How much do the electrons of Rn³⁺ repel?

The radon ion Rn³⁺ has 83 electrons and a fixed nucleus, with H = Σᵢ(−½∇ᵢ² − 86/rᵢ) + W (continuum, nonrelativistic, atomic units), where W sums 1/rᵢⱼ over 3403 pairs. Bound ⟨W⟩ and ⟨Σ1/rᵢ⟩ in an exact ground state, of energy E.

Bounds are rounded outwards (lower ones down, upper ones up). The gap and percentages come from the printed numbers.

The Hartree–Fock determinant [Xe] 4f¹⁴ 5d¹⁰ 6s² 6p³ ⁴S° gives E ≤ −21864. So for any number t, a lower bound L on H + tW gives, in the ground state, t⟨W⟩ ≥ L − E ≥ L + 21864. Smearing the 83 electrons to Gaussians of width s lowers their repulsion, and their difference from a screening charge (charges q shaped like exp(−r²/a²)) has a positive Coulomb energy. Dropping that square gives Onsager's inequality W ≥ Σᵢu(rᵢ) − D, with u(r) = maxₛ[Σq erf(r/√(a² + s²))/r − 1/(√(2π)s)] and D = ΣΣqq′/√(π(a² + a′²)). That leaves independent electrons, whose lowest levels we add up. At t = 0, (q, a) = (3.8, 0.025), (15.3, 0.092), (36.3, 0.29), (26.4, 0.88) gives D ≤ 8467.65 (the unrounded sum of self-energies near 230, 1015, 1813, 316 and cross terms near 688, 535, 129, 2060, 515, 1167). At a few radii, with one term for each Gaussian and the smeared electron's self-energy last, adding the terms as rounded:

r | best s | u(r) | screened charge 86 − ru
0.01 | 0.013 | 146 + 185 + 141 + 34 − 31 = 475 | 81.3
0.03 | 0.017 | 106 + 178 + 141 + 34 − 23 = 436 | 72.9
0.1 | 0.036 | 38.0 + 129.7 + 134.9 + 33.7 − 11.1 = 325.2 | 53.5
0.3 | 0.086 | 12.7 + 51.0 + 101.6 + 32.4 − 4.6 = 193.1 | 28.1
1 | 0.31 | 3.80 + 15.30 + 36.27 + 22.98 − 1.29 = 77.06 | 8.9
3 | 1.2 | 1.27 + 5.10 + 12.09 + 8.76 − 0.33 = 26.89 | 5.3

Lower bounds on the filled levels of −½∇² − 86/r + u are 1s² −3237.44, 2s² −558.03, 2p⁶ −540.27, 3s² −139.04, 3p⁶ −130.08, 3d¹⁰ −112.90, 4s² −34.56, 4p⁶ −30.46, 4d¹⁰ −22.72, 4f¹⁴ −12.09, 5s² −8.06, 5p⁶ −6.53, 5d¹⁰ −3.89, 6s² −2.26, 6p³ −1.86, so E ≥ −13772.76 − 8467.65 ≥ −22241. That gap, 377 or 1.7% of the upper bound's size, gets divided by t, so t can't be small, while a large t distorts the atom.

The ground state's kinetic energy is |E| (virial theorem), so rescaling it gives the sharper 2|E| − t⟨W⟩ ≤ 2√(|E||L|). As |E| − √(|E||L|) grows with |E| here, 21864 may stand for |E|. The table shows both versions.

t | L | ⟨W⟩, plain | ⟨W⟩, rescaled
−1 | −32987 | ≤ 11123 | ≤ 9984
−0.7 | −29231 | ≤ 10525 | ≤ 9762
−0.5 | −26970 | ≤ 10212 | ≤ 9677
−0.3 | −24911 | ≤ 10157 | ≤ 9826
−0.2 | −23962 | ≤ 10490 | ≤ 10250
−0.15 | −23508 | ≤ 10960 | ≤ 10762
−0.07 | −22813 | ≤ 13558 | ≤ 13414
0.07 | −21700 | ≥ 2342 | ≥ 2347
0.15 | −21129 | ≥ 4900 | ≥ 4941
0.2 | −20800 | ≥ 5320 | ≥ 5386
0.3 | −20195 | ≥ 5563 | ≥ 5673
0.5 | −19187 | ≥ 5354 | ≥ 5528
0.7 | −18397 | ≥ 4952 | ≥ 5166

At t = −0.5, with u and D multiplied by 0.5, (q, a) = (2.6, 0.02), (10.5, 0.066), (31.3, 0.18), (38.4, 0.43) gives 0.5D ≤ 5722.79 (the unrounded sum of self-energies near 67.4, 333, 1086, 684 and cross terms near 223, 254, 131, 967, 523, 1455) and, per electron, the lower bounds 1s² −3428.08, 2s² −706.59, 2p⁶ −696.55, 3s² −247.07, 3p⁶ −241.43, 3d¹⁰ −230.64, 4s² −111.94, 4p⁶ −108.85, 4d¹⁰ −102.95, 4f¹⁴ −94.69, 5s² −61.70, 5p⁶ −60.04, 5d¹⁰ −56.93, 5f⁵ −52.73, so H + tW ≥ −21246.49 − 5722.79 ≥ −26970. Hence ⟨W⟩ ≤ 2(21864 − √(21864 × 26970))/(−0.5) ≤ 9677.

At t = 0.3, with u and D multiplied by 1.3, (q, a) = (4.2, 0.027), (15.8, 0.1), (30, 0.33), (17.2, 1) gives 1.3D ≤ 7937.22 (the unrounded sum of self-energies near 339, 1295, 1414, 153 and cross terms near 940, 558, 106, 2016, 397, 719) and, per electron, the lower bounds 1s² −3169.89, 2s² −512.85, 2p⁶ −491.00, 3s² −114.17, 3p⁶ −103.91, 3d¹⁰ −84.30, 4s² −21.42, 4p⁶ −17.25, 4d¹⁰ −9.63, 5s² −1.85, 5p⁶ −0.72, 4f¹⁴ −0.04, 15 at the edge of the continuum −0.01, so H + tW ≥ −12257.65 − 7937.22 ≥ −20195. Hence ⟨W⟩ ≥ 2(21864 − √(21864 × 20195))/0.3 ≥ 5673.

So 5673 ≤ ⟨W⟩ ≤ 9677, around the determinant's 8151. The width is 49% of that value and 11 times the energy gap, and rescaling removed 13% of the plain interval. The virial theorem also gives 86⟨Σ1/rᵢ⟩ = ⟨W⟩ + 2|E|, so ⟨Σ1/rᵢ⟩ is between (5673 + 43728)/86 ≥ 574 and (9677 + 44482)/86 ≤ 630. The determinant has 2 × 85.5 + 2 × 20.2 + 6 × 20.2 + 2 × 7.9 + 6 × 7.9 + 10 × 7.8 + 2 × 3.5 + 6 × 3.4 + 10 × 3.3 + 14 × 3.0 + 2 × 1.6 + 6 × 1.5 + 10 × 1.2 + 2 × 0.6 + 3 × 0.6 ≈ 603, subshell by subshell. The ratio of repulsion to nuclear attraction, ⟨W⟩/(⟨W⟩ + 2|E|), lies between 0.113 and 0.182.